Weighted clusters for the spin-1 bilinear-biquadratic model on the bilayer checkerboard lattice, J = (1, 1, 1), b = 1.5

Spins 1 sit on the infinite bilayer checkerboard lattice. Its 2D cell has four sites (A1 to A4), and A2(−1,0) is A2 shifted by (−1,0) cells. Each cell's 14 bonds form three symmetry classes:
class 1, J₁ = 1: A1–A2, A1–A2(−1,0), A1–A2(0,1), A1–A2(−1,1), A3–A4, A3–A4(1,0), A3–A4(0,−1), A3–A4(1,−1) (in a layer, making separate nets)
class 2, J₂ = 1: A1–A1(0,1), A2–A2(1,0), A3–A3(1,0), A4–A4(0,1) (in a layer, making chains)
class 3, J₃ = 1: A1–A4, A2–A3 (rungs, making dimers)
H = Σ J [Sᵢ·Sⱼ + b (Sᵢ·Sⱼ)²] counts each bond once, with b = 1.5 and ħ = 1. Bound the ground-state energy per site, e.

Bounds are rounded outwards (lower ones down, upper ones up), and a tiny safety margin can shift even round values. Gaps and percentages come from the printed numbers.

Let c₁, c₂, c₃ be the means of ⟨S·S⟩ over each class and q₁, q₂, q₃ those of ⟨(S·S)²⟩ over each class. Then e = 2c₁ + c₂ + 0.5 c₃ + 3q₁ + 1.5 q₂ + 0.75 q₃. One bond has S·S = −2, −1, 1 at total spin 0, 1, 2, with levels 4, 0.5, 2.5. Term by term, e ≥ (7/2) × 0.5 = 1.7500.

Any state bounds e from above. These repeat a unit along the given cell vectors, perhaps with commuting or disjoint gates on top, so that interval arithmetic can evaluate them on the infinite lattice.
optimized unit | repeated by | e ≤
eight unentangled spins | (1,1) (1,−1) | 5.75 + 10⁻⁶
one 8-site cluster | (1,1) (1,−1) | 5.4557
two 8-site clusters joined by four 3-site gates | (2,0) (0,2) | 5.3603

For Anderson's cluster bound, spread one cell's total couplings, 8 for c₁, 4 for c₂, 2 for c₃, 12 for q₁, 6 for q₂ and 3 for q₃, over the matching terms in a cluster, to make an operator W. Averaged over its symmetry copies, ⟨W⟩ = 4e in the ground state, so e ≥ λ/4 for its lowest eigenvalue λ. The weights can be tuned, and other terms added with weights that cancel over equivalent places, since neither changes that average. These are five of 27 clusters tried with tuned weights, each the best trade-off of bound and simplicity in its size range, except IV, picked as a weaker contrast:
I, a tetrahedron with one of its 16 neighbours: A1, A2, A1(0,−1), A2(−1,0), A3(−1,0)
II, a class-2 bond with four of its ten neighbours: A1, A1(0,1), A2(0,1), A2(−1,1), A4, A4(0,1)
III, A1 with its seven neighbours: A1, A4, A1(0,1), A1(0,−1), A2, A2(−1,0), A2(0,1), A2(−1,1)
IV, a tetrahedron with four of its 16 neighbours: A1, A2, A1(0,−1), A2(−1,0), A3, A4, A3(−1,0), A4(0,−1)
V, A1 with its seven neighbours and two further sites: A1, A4, A1(0,1), A1(0,−1), A4(0,1), A4(0,−1), A2, A2(−1,0), A2(0,1), A2(−1,1)

The table has certified lower bounds on e, with the number of free weights in brackets. The gap is from a row's best bound to the best trial state's energy, relative to 1.6397, that state's depth below the infinite-temperature energy 7.
cluster | sites | bonds by class | equal weights | tuned weights | added pair terms | added four-site terms | gap | seconds
I | 5 | 4+2+1 | 3.9999 | 4.3746 (4) | none free | none free | 60% | 0.2
II | 6 | 4+3+2 | 3.8609 | 4.3922 (4) | none free | none free | 59% | 0.5
III | 8 | 8+4+1 | 3.9999 | 4.7121 (4) | none free | none free | 40% | 0.9
IV | 8 | 8+4+4 | 4.4535 | none free | none free | none free | 55% | 0.2
V | 10 | 8+6+3 | 4.1563 | 4.7219 (8) | 4.7263 (14) | not run | 39% | 19
On V, tuned weights close 47% of the gap from 4.1563 and added pair terms 0.37%.

Number the sites of III from 1 to 8. Each row's terms share its weight evenly.
for | terms | equal weight | mean in a ground state of that W | tuned weight
c₁ | 1–5, 1–6, 1–7, 1–8 | 4 | 0.000 | 6
c₁ | 3–7, 3–8, 4–5, 4–6 | 4 | −1.000 | 2
c₂ | 1–3, 1–4 | 2 | 0.000 | 3
c₂ | 5–6, 7–8 | 2 | −1.000 | 1
c₃ | 1–2 | 2 | −1.000 | 2
q₁ | 1–5, 1–6, 1–7, 1–8 | 6 | 1.333 | 8.2
q₁ | 3–7, 3–8, 4–5, 4–6 | 6 | 1.000 | 3.8
q₂ | 1–3, 1–4 | 3 | 1.333 | 4.1
q₂ | 5–6, 7–8 | 3 | 1.000 | 1.9
q₃ | 1–2 | 3 | 1.000 | 3
Equal weights let c₁ be −1.000 on 3–7 but 0.000 on the equivalent 1–5. Tuning gives these two terms the weights 0.50 and 1.5, and both means become −0.343 in a mixture of the tuned W's lowest states. For total Sᶻ = 0, 1, 2, 3, 4, W's lowest levels are 18.8416, 18.8416, 18.8565, 18.8565, 19.2056, and no other sector goes below the least of them. With these rounded weights, interval Cholesky factorization proves W ≥ 18.8416, so e ≥ 4.7104. The table's 4.7121 comes from a separate certificate, with the weights tuned to seven decimals.

The best lower bound is the table's entry for V with added pair terms, whose certificate isn't printed. So 4.7263 ≤ e ≤ 5.3603, which is 0.3897 to 1.0237 below the unentangled state's 5.75.
uncertified mean | optimum of cluster V | best trial state | difference × coefficient in e
c₁ | −0.3869 | −0.2034 | 0.3670
c₂ | −0.2768 | −0.1918 | 0.0850
c₃ | −0.5020 | −0.2865 | 0.1078
q₁ | 1.1657 | 1.1790 | 0.0399
q₂ | 1.1711 | 1.1712 | 0.0002
q₃ | 1.0326 | 1.0775 | 0.0337
The last column adds up to 0.6336, which differs from cluster V's gap of 0.6340 owing to rounding.

Retuning cluster III, without added terms, at other values of b gives these bounds, beside some of its uncertified means:
b | e ≥ | q₁ | q₂ | q₃
0 | −2.2306 | 1.60 | 1.60 | 2.60
0.5 | 0.4798 | 1.33 | 1.26 | 1.60
1 | 2.6889 | 1.20 | 1.21 | 1.10
2 | 6.7053 | 1.16 | 1.15 | 1.01
2.5 | 8.6804 | 1.15 | 1.15 | 1.01
3.5 | 12.5948 | 1.13 | 1.13 | 1.00
Used as a trial state at another b, the original ground state has energy e + (2q₁ + q₂ + 0.5 q₃)(b − 1.5), which can't be below that row's bound. Since e ≤ 5.3603, b = 3.5 gives 2q₁ + q₂ + 0.5 q₃ ≥ (12.5948 − 5.3603)/2 ≥ 3.617 and b = 0.5 gives 2q₁ + q₂ + 0.5 q₃ ≤ (0.4798 − 5.3603)/(−1) ≤ 4.881.